The monomer–dimer gas on the bilayer honeycomb lattice with two types of bond

The infinite bilayer honeycomb lattice has sites A, B, C and D in each cell (r₁,r₂). With a bare letter meaning cell 0, the bonds of type 1 are the translates of A–C, A–C(−1,0), A–C(0,−1), B–D, B–D(−1,0) and B–D(0,−1); those of type 2 are the translates of A–B and C–D. Dimers cover bonds, no two sharing a site, with activity 2z on type 1 and z on type 2, where z = 1. Bound the pressure p = lim (ln Z)/N per site.

Bounds are rounded outwards (lower ones down, upper ones up). Gaps and percentages come from the printed numbers.

By Heilmann–Lieb the matching polynomial's roots are real, with squares x ≤ 4×6 = 24, as a path continues along bonds of total weight at most 6. So p is the mean of g(x) = ½ ln(1 + x), whose derivatives alternate in sign. By Godsil, ⟨xᵏ⟩ counts closed walks of length 2k on the tree of self-avoiding paths, each outward step weighted by its activity over z.

From any site, the paths of 1, 2, … steps weigh 7, 36, 186, 936, 4728, and the closed walks of 2, 4, … steps 7, 7² + 3×2×5 + 6 = 85, 7³ + 2×7×36 + 3×2×5² + 6² + 186 = 1219, then 18985 and 310687.
With three rings of 4 bonds per cell, of total weight 12, the mean first departs from that on the tree of all non-reversing paths at k = 4: 19009 − 8×12/4 = 18985.

For k = 0, 1, …, the moments mₖ = ⟨xᵏ⟩ begin 1, 7, 85, 1219, 18985, 310687, 5254909, 90995611. The means of (24 − x)xᵏ begin 17, 83, 821, 10271, 144953, 2201579.

A Gauss, Radau or Lobatto rule replaces the spectrum by a few weighted nodes with the same moments up to order K, fixing none, one or both ends of x's range as nodes. The others are the roots of a polynomial that is orthogonal under the weight which vanishes at those ends. The rule integrates a Hermite interpolant of g, whose remainder has one sign, so rules with a node at 0 give lower bounds and the others upper bounds.
K = 1: Lobatto gives (17/24) g(0) + (7/24) g(24), so p ≥ 0.469.
   Gauss gives g(7), so p ≤ 1.040.
K = 2: Radau gives (36/85) g(0) + (49/85) g(85/7), so p ≥ 0.742.
   Radau gives (289/325) g(83/17) + (36/325) g(24) ≈ 0.7878 + 0.1783, so p ≤ 0.967.
K = 3: Lobatto gives (589/1642) g(0) + 0.59475 g(821/83) + (109/2342) g(24) ≈ 0 + 0.710 + 0.075, so p ≥ 0.785.
   Gauss, from the roots of 3x² − 52x + 109, gives 0.6338 g((26 − √349)/3) + 0.3662 g((26 + √349)/3) ≈ 0.3915 + 0.5064, so p ≤ 0.898.
K = 4: Radau, from the roots of 109x² − 2440x + 10647, gives (944/3549) g(0) + 0.4827 g(5.939) + 0.2513 g(16.45) ≈ 0 + 0.4675 + 0.3593, so p ≥ 0.826.
   Radau, from the roots of 589x² − 8872x + 14871, gives 0.56677 g(1.921) + 0.41317 g(13.142) + 0.020056 g(24) ≈ 0.3038 + 0.5473 + 0.0323, so p ≤ 0.884.
K = 5: Lobatto, from the roots of 14871x² − 299884x + 1126081, gives 0.2391 g(0) + 0.4539 g(4.990) + 0.2983 g(15.18) + 0.008689 g(24) ≈ 0 + 0.406 + 0.415 + 0.014, so p ≥ 0.835.
   Gauss, from the roots of 59x³ − 1619x² + 10933x − 10837, gives 0.44526 g(1.193) + 0.3724 g(8.853) + 0.18237 g(17.39) ≈ 0.175 + 0.426 + 0.266, so p ≤ 0.867.
K = 6: Radau, from the roots of 10837x³ − 350877x² + 3205819x − 7216571, gives 0.1926 g(0) + 0.3745 g(3.356) + 0.29369 g(11.027) + 0.1392 g(18.00) ≈ 0 + 0.2755 + 0.3652 + 0.2049, so p ≥ 0.845.
   Radau, from the roots of 134627x³ − 3405147x² + 20592269x − 17428621, gives 0.4098 g(1.008) + 0.3649 g(7.789) + 0.2216 g(16.50) + 0.003692 g(24) ≈ 0.143 + 0.397 + 0.317 + 0.006, so p ≤ 0.863.

Gaps are relative to the last row's midpoint, p ≈ 0.853, and some odd K are skipped.
K | p ≥ | p ≤ | gap/p
6 | 0.845 | 0.863 | 2.1%
7 | 0.8479 | 0.8576 | 1.1%
8 | 0.8509 | 0.8564 | 0.64%
10 | 0.8525 | 0.8545 | 0.23%
12 | 0.85313 | 0.85377 | 0.075%
13 | 0.85321 | 0.85359 | 0.045%
These rules and 13 exact moments took 0.4 s. The Mayer series begins 7/2 − 85/4 + 1219/6 − 18985/8 ≈ −2188, with growing terms. At K = 8, knowing only x ≤ 48 gives p ≤ 0.8570, and having no ceiling p ≤ 0.8576, which multiply the gap by 1.1 and 1.2.

The covered share of the sites is ρ = ⟨zx/(1 + zx)⟩. Its derivatives in x alternate too, and the rules without the top node are Padé approximants. These are the first few.
ρ ≤ 7z/(1 + 7z) = 0.8750
ρ ≥ 49z/(7 + 85z) ≥ 0.5326
ρ ≤ (21z + 109z²)/(3 + 52z + 109z²) ≤ 0.7927
ρ ≥ (763z + 7815z²)/(109 + 2440z + 10647z²) ≥ 0.6500
ρ ≤ (413z + 6318z² + 10837z³)/(59 + 1619z + 10933z² + 10837z³) ≤ 0.7493
K = 13 gives 0.7136 ≤ ρ ≤ 0.7160. The Bethe approximation, which ignores rings, gives p ≈ 0.85259, and that lies 0.073% of p below the lower bound.